Proving Temple's hypothesis for ¹A′, ³A′ and ³A″ in LiHeH⁴⁺ (isosceles triangle with apex angle 120°, R = 2 bohr)

Two electrons move in the continuum around fixed nuclei: Li and He are each a distance R from H, at an angle of 120°, where R = 2. In atomic units Ĥ = h₁ + h₂ + 1/r₁₂, with h = −∇²/2 − 3/r_Li − 1/r_H − 2/r_He. Energies omit the nuclear repulsion, 2/2 + 3/2 + 6/3.464 ≈ 4.232. The point group is Cs, with Li at (1.45, 0, 0), H at (−0.38, −0.79, 0) and He at (−1.99, 0.40, 0). In each of the sectors ¹A′ (totally symmetric), ³A′ and ³A″ (transforming like z), the levels are E₀ ≤ E₁ ≤ …, with each multiplet counted once. How much repulsion must a bound on E₁ keep for Temple's inequality to bound E₀?

Bounds are rounded outwards (lower ones and ρ down, upper ones up). Gaps and widths come from the printed numbers, and the gaps are rounded up.

For a normalized ψ of K symmetrized correlated Gaussians, λ = ⟨Ĥ⟩ is an upper bound and r = (Ĥ − λ)ψ is the residual. If λ < ρ ≤ E₁, then (Ĥ − E₀)(Ĥ − ρ) ≥ 0, which gives Temple's E₀ ≥ λ − ‖r‖²/(ρ − λ). Even with half its kinetic energy, h is certified to stay above −11.9. So with T the electrons' kinetic energy and any s > 0, Ĥ + c ≥ (T + s)/2 for c = 23.8 + s/2. Dividing the product by Ĥ + c discounts the residual's short wavelengths, and gives the weighted bound E₀ ≥ λ − μ(ρ + c)/(ρ − λ) for a certified μ ≥ 2⟨r|(T + s)⁻¹|r⟩. Both norms are rounded up far enough to cover the rounding of λ.

The states of h below −1.14 are counted by the eigenvalues above 1 of its Birman–Schwinger kernel. Expanding that in 1518 Sturmians, with a bound on the rest, shows that eigenvalue number 18 is at most 0.968, so there are only 17: 12×a′ + 5×a″. Gaussian orbitals |i⟩ approximate those, and 6×a′ + 2×a″ more, marked °, allow for correlation. Bounds on their residuals prove h ≥ Σ eᵢ|i⟩⟨i| − 1.14(1 − P), where P projects on all 25. These are the main ones used below, with their radius about the centre of charge, their mean inverse distance from each kind of centre (which shows where they sit) and their e:

orbital | √⟨r²⟩ | ⟨1/r_Li⟩ | ⟨1/r_H⟩ | ⟨1/r_He⟩ | e
1a′ | 1.54 | 2.99 | 0.51 | 0.29 | −5.586
2a′ | 2.02 | 0.32 | 0.60 | 1.83 | −3.425
3a′ | 1.49 | 0.64 | 1.14 | 0.68 | −2.794
4a′ | 1.90 | 0.72 | 0.53 | 0.37 | −2.206
1a″ | 2.0 | 0.73 | 0.52 | 0.33 | −2.181
5a′ | 2.7 | 0.79 | 0.37 | 0.25 | −1.927
6a′ | 2.1 | 0.60 | 0.69 | 0.49 | −1.873
2a″ | 2.4 | 0.44 | 0.48 | 0.53 | −1.737
7a′ | 2.5 | 0.51 | 0.51 | 0.56 | −1.588
8a′ | 2.9 | 0.38 | 0.42 | 0.52 | −1.506
3a″ | 2.8 | 0.40 | 0.44 | 0.34 | −1.397
10a′ | 3.5 | 0.32 | 0.43 | 0.44 | −1.321
4a″ | 3.2 | 0.39 | 0.38 | 0.39 | −1.238
5a″ | 3.6 | 0.38 | 0.32 | 0.29 | −1.192
6a″° | 2.5 | 0.69 | 0.54 | 0.60 | −0.796
7a″° | 2.7 | 1.04 | 0.46 | 0.39 | −0.337

Without repulsion a configuration has its bare energy, the sum of its e. A state with an electron outside P is only known to lie above −5.586 − 1.14 = −6.726, a ceiling on every bound from these orbitals. Bazley's projection restores part of the repulsion: by Cauchy–Schwarz, 1/r₁₂ is at least the operator that is (Q r₁₂ Q)⁻¹ on a set Q of configurations and 0 elsewhere, so that replacement lowers every level. A bound is set either by an eigenvalue of the matrix inside Q or by something left outside. Q starts from the lowest two configurations. Each later step adds the lowest one outside if that holds the bound down, and otherwise the one that gains most at that step. The first few give a certificate: with their bare energies D on a diagonal and a rounded matrix M ≥ Q r₁₂ Q, completing squares in D + M⁻¹ − x leaves as many negative ones as there are eigenvalues below x. That is done with the exact M⁻¹ and shown rounded, without terms under 0.0005, and rounding M and x can leave it a little below the table's row for the same configurations. The conclusions use each table's last row, and not these short certificates. Each table also shows how far below λ the two bounds on E₀ fall with that ρ, rounded up.

¹A′ has 18·19/2 (a′⊗a′) + 7·8/2 (a″⊗a″) = 199 configurations. With K = 256 (46 s), λ = −9.4549694, ‖r‖² = 0.302, s = 5, c = 26.3 and μ = 8.92×10⁻⁷.

added to Q | its bare energy | ρ set by | ρ | ρ − λ | Temple gap | weighted gap
nothing |  | 1a′ 2a′ | −9.011 | 0.4439694 | 0.681 | 0.0000348
(1a′)² | −5.586 − 5.586 = −11.172 | 1a′ 2a′ | −9.011 | 0.4439694 | 0.681 | 0.0000348
1a′ 2a′ | −5.586 − 3.425 = −9.011 | Q's matrix | −8.708 | 0.7469694 | 0.405 | 0.0000211
1a′ 3a′ | −5.586 − 2.794 = −8.380 | Q's matrix | −8.703 | 0.7519694 | 0.402 | 0.0000209
1a′ 7a′ | −5.586 − 1.588 = −7.174 | Q's matrix | −8.702 | 0.7529694 | 0.402 | 0.0000209
2a′ 3a′ | −3.425 − 2.794 = −6.219 | Q's matrix | −8.701 | 0.7539694 | 0.401 | 0.0000209
2a′ 5a′ | −3.425 − 1.927 = −5.352 | Q's matrix | −8.701 | 0.7539694 | 0.401 | 0.0000209
all 199 |  | Q's matrix | −8.697 | 0.7579694 | 0.399 | 0.0000208

Dropping the repulsion already gives ρ > λ. For the first three, with x = −8.704:

rows of M | rows of M⁻¹, to four decimals | diagonal of D + M⁻¹ − x
0.733  −0.043  −0.128 | 1.3822  0.0316  0.0921 | −1.0858
−0.043  3.300  −0.486 | 0.0316  0.3145  0.0752 | 0.0075
−0.128  −0.486  2.087 | 0.0921  0.0752  0.5023 | 0.8263

The quadratic form is about −1.086(v₁ − 0.029v₂ − 0.085v₃)² + 0.834(v₃ + 0.093v₂)² + 0.0012v₂². Outside Q nothing is below 1a′ 4a′ at −7.792, so E₁ ≥ −8.704, against the table's −8.703.

³A′ has 18·17/2 (a′⊗a′) + 7·6/2 (a″⊗a″) = 174 configurations. With K = 256 (41 s), λ = −8.6929819, ‖r‖² = 0.284, s = 5, c = 26.3 and μ = 2.70×10⁻⁶.

added to Q | its bare energy | ρ set by | ρ | ρ − λ | Temple gap | weighted gap
nothing |  | 1a′ 3a′ | −8.380 | 0.3129819 | 0.908 | 0.0001546
1a′ 2a′ | −5.586 − 3.425 = −9.011 | 1a′ 3a′ | −8.380 | 0.3129819 | 0.908 | 0.0001546
1a′ 3a′ | −5.586 − 2.794 = −8.380 | Q's matrix | −7.892 | 0.8009819 | 0.355 | 0.0000621
1a′ 6a′ | −5.586 − 1.873 = −7.459 | Q's matrix | −7.883 | 0.8099819 | 0.351 | 0.0000614
1a′ 7a′ | −5.586 − 1.588 = −7.174 | Q's matrix | −7.879 | 0.8139819 | 0.349 | 0.0000612
1a′ 8a′ | −5.586 − 1.506 = −7.092 | Q's matrix | −7.875 | 0.8179819 | 0.348 | 0.0000609
1a′ 10a′ | −5.586 − 1.321 = −6.907 | Q's matrix | −7.873 | 0.8199819 | 0.347 | 0.0000607
all 174 |  | Q's matrix | −7.853 | 0.8399819 | 0.339 | 0.0000593

Dropping the repulsion already gives ρ > λ. For the first three, with x = −7.886:

rows of M | rows of M⁻¹, to four decimals | diagonal of D + M⁻¹ − x
3.31  −0.47  0.00 | 0.3121  0.0706  0.0121 | −0.8129
−0.47  2.15  −0.42 | 0.0706  0.4971  0.0849 | 0.0031
0.00  −0.42  2.46 | 0.0121  0.0849  0.4210 | 0.8480

The quadratic form is about 0.848(v₃ + 0.014v₁ + 0.100v₂)² − 0.813(v₁ − 0.085v₂)² + 0.0006v₂². Outside Q nothing is below 1a′ 4a′ at −7.792, so E₁ ≥ −7.886, against the table's −7.883.

³A″ has 18·7 (a′⊗a″) = 126 configurations. With K = 256 (63 s), λ = −7.19476, ‖r‖² = 0.411, s = 5, c = 26.3 and μ = 2.20×10⁻⁵.

added to Q | its bare energy | ρ set by | ρ | ρ − λ | Temple gap | weighted gap
nothing |  | 1a′ 2a″ | −7.323 | −0.12824 | no bound | no bound
1a′ 1a″ | −5.586 − 2.181 = −7.767 | Q's matrix | −7.223 | −0.02824 | no bound | no bound
1a′ 2a″ | −5.586 − 1.737 = −7.323 | 1a′ 3a″ | −6.983 | 0.21176 | 1.95 | 0.00201
1a′ 3a″ | −5.586 − 1.397 = −6.983 | Q's matrix | −6.938 | 0.25676 | 1.61 | 0.00166
1a′ 6a″° | −5.586 − 0.796 = −6.382 | Q's matrix | −6.930 | 0.26476 | 1.56 | 0.00161
1a′ 7a″° | −5.586 − 0.337 = −5.923 | Q's matrix | −6.925 | 0.26976 | 1.53 | 0.00159
1a′ 5a″ | −5.586 − 1.192 = −6.778 | Q's matrix | −6.921 | 0.27376 | 1.51 | 0.00156
all 126 |  | Q's matrix | −6.908 | 0.28676 | 1.44 | 0.00149

In this order it takes two configurations to lift ρ above λ. For the first three, with x = −6.938:

rows of M | rows of M⁻¹, to four decimals | diagonal of D + M⁻¹ − x
1.836  −0.507  −0.019 | 0.5717  0.0975  0.0110 | −0.2573
−0.507  2.998  −0.218 | 0.0975  0.3520  0.0269 | −0.0330
−0.019  −0.218  2.926 | 0.0110  0.0269  0.3438 | 0.2988

The quadratic form is about 0.299(v₃ + 0.037v₁ + 0.090v₂)² − 0.258(v₁ − 0.374v₂)² + 0.0007v₂². Outside Q nothing is below 1a′ 4a″ at −6.824, so E₁ ≥ −6.938.

Below, E₀ is enclosed by λ and the smallest gap. Separate Ritz calculations bound E₁ from above. The width of E₀'s enclosure is given relative to the ionization energy (the ion's ground energy, from a separate trial function, less this level's upper bound: −5.582 + 9.454 = 3.872 for ¹A′, −5.582 + 8.692 = 3.110 for ³A′, −5.582 + 7.194 = 1.612 for ³A″).

sector | leading configurations of E₀ → E₁ (uncertified) | E₀ | width | E₁ | E₁ − E₀
¹A′ | (1a′)² (96%) → 1a′ 2a′ (98%) | [−9.4549902, −9.4549694] | 0.00054% | [−8.697, −8.690] | [0.757, 0.765]
³A′ | 1a′ 2a′ (99%) → 1a′ 3a′ (96%) | [−8.6930412, −8.6929819] | 0.0019% | [−7.853, −7.839] | [0.839, 0.855]
³A″ | 1a′ 1a″ (79%) → 1a′ 2a″ (74%) | [−7.19625, −7.19476] | 0.092% | [−6.908, −6.883] | [0.286, 0.314]

The lowest triplet is ³A′, as the same methods give ³A″ ≥ −7.19625.